Weighted clusters for the SU(3) Heisenberg model on the Pt₃O₄ net

SU(3) spins, each with three colours, sit on the infinite Pt₃O₄ net (four- and three-coordinated sites). Its 3D cell has 14 sites (A1 to A6, B1 to B8), and B2(0,1,0) is B2 shifted by (0,1,0) cells. Each cell's 24 bonds are equivalent, with J = 1: A1–B1, A1–B2, A1–B3, A1–B4, A2–B2(0,1,0), A2–B3, A2–B6, A2–B8(0,1,0), A3–B1(0,−1,0), A3–B4, A3–B5, A3–B7, A4–B5, A4–B6, A4–B7(0,1,0), A4–B8, A5–B2, A5–B4(0,0,1), A5–B5(1,0,1), A5–B8(1,0,0), A6–B1, A6–B3(0,0,−1), A6–B6(1,0,−1), A6–B7(1,1,0).
H = Σ J Pᵢⱼ counts each bond once. Pᵢⱼ swaps two sites' colours. Bound the ground-state energy per site, e.

Bounds are rounded outwards (lower ones down, upper ones up), and a tiny safety margin can shift even round values. Gaps and percentages come from the printed numbers.

Let p be the mean of ⟨P⟩ over the bonds. Then e = (12/7)p. The contents of Young diagrams with at most three rows show 4p ≥ −2 on a four-arm star (A1, B1, B2, B3, B4). Multiplying by 3/7 gives e ≥ −0.8572.

Any state bounds e from above. These repeat a unit along the given cell vectors, perhaps with commuting or disjoint gates on top, so that interval arithmetic can evaluate them on the infinite lattice.
optimized unit | repeated by | e ≤
14 unentangled spins | (1,0,0) (0,1,0) (0,0,1) | 10⁻⁶
one 10-site and two 9-site clusters | (1,1,0) (1,0,1) (0,1,1) | −0.4429
one 10-site and two 9-site clusters joined by eight 3-site and two 2-site gates | (1,0,0) (0,1,1) (0,1,−1) | −0.5489

For Anderson's cluster bound, spread one cell's total coupling, 24 for p, over the matching terms in a cluster, to make an operator W. Averaged over its symmetry copies, ⟨W⟩ = 14e in the ground state, so e ≥ λ/14 for its lowest eigenvalue λ. The weights can be tuned, and other terms added with weights that cancel over equivalent places, since neither changes that average. These are five of 34 clusters tried with tuned weights, each the best trade-off of bound and simplicity in its size range, except III, picked as a weaker contrast:
I, A1 with its four neighbours: A1, B1, B2, B3, B4
II, B1 with its three neighbours and three further sites: B1, A1, B2, A6, A3(0,1,0), B3, B4
III, an octagon: A1, B2, A2(0,−1,0), B8, A4, B5, A3, B4
IV, A1 with its four neighbours and four further sites: A1, B1, B2, B3, B4, A2, A5(0,0,−1), A3, A6(0,0,1)
V, B1 with its three neighbours and seven further sites: B1, A1, B2, A6, A3(0,1,0), B3(0,0,−1), B4(0,1,0), B3, B4, B7(0,1,0), B7(1,1,0)

The table has certified lower bounds on e, with the number of free weights in brackets. The gap is from a row's best bound to the best trial state's energy, relative to 1.1203, that state's depth below the infinite-temperature energy 4/7.
cluster | sites | bonds | equal weights | tuned weights | added pair terms | added three-site terms | gap | seconds
I | 5 | 4 | −0.8572 | none free | none free | none free | 28% | <0.1
II | 7 | 6 | −1.0924 | −0.8572 (3) | −0.8479 (6) | −0.8368 (11) | 26% | 0.5
III | 8 | 8 | −1.1586 | none free | none free | none free | 54% | 0.1
IV | 9 | 8 | −1.2115 | −0.8572 (2) | −0.8430 (4) | −0.8283 (7) | 25% | 1
V | 11 | 10 | −1.0126 | −0.8543 (5) | −0.8424 (19) | not run | 26% | 17
On IV, tuned weights close 53% of the gap from −1.2115, added pair terms 2.1% and added three-site terms 2.2%. The 7 sites of II beat the 8 of III by 0.3218.

Number the sites of I from 1 to 5. Equal weights put 6 for p on 1–2, 1–3, 1–4, 1–5. For the Young diagrams [2,2,1], [3,1,1], [4,1], [3,2], [5], W's lowest levels are −12.0000, −12.0000, −6.0000, 0.0000, 24.0000. Interval Cholesky factorization proves W ≥ −12.0001, so e ≥ −0.8572.

The best lower bound is the table's entry for IV with added three-site terms, whose certificate isn't printed. So −0.8283 ≤ e ≤ −0.5489, which is 0.5489 to 0.8283 below the unentangled state's 0.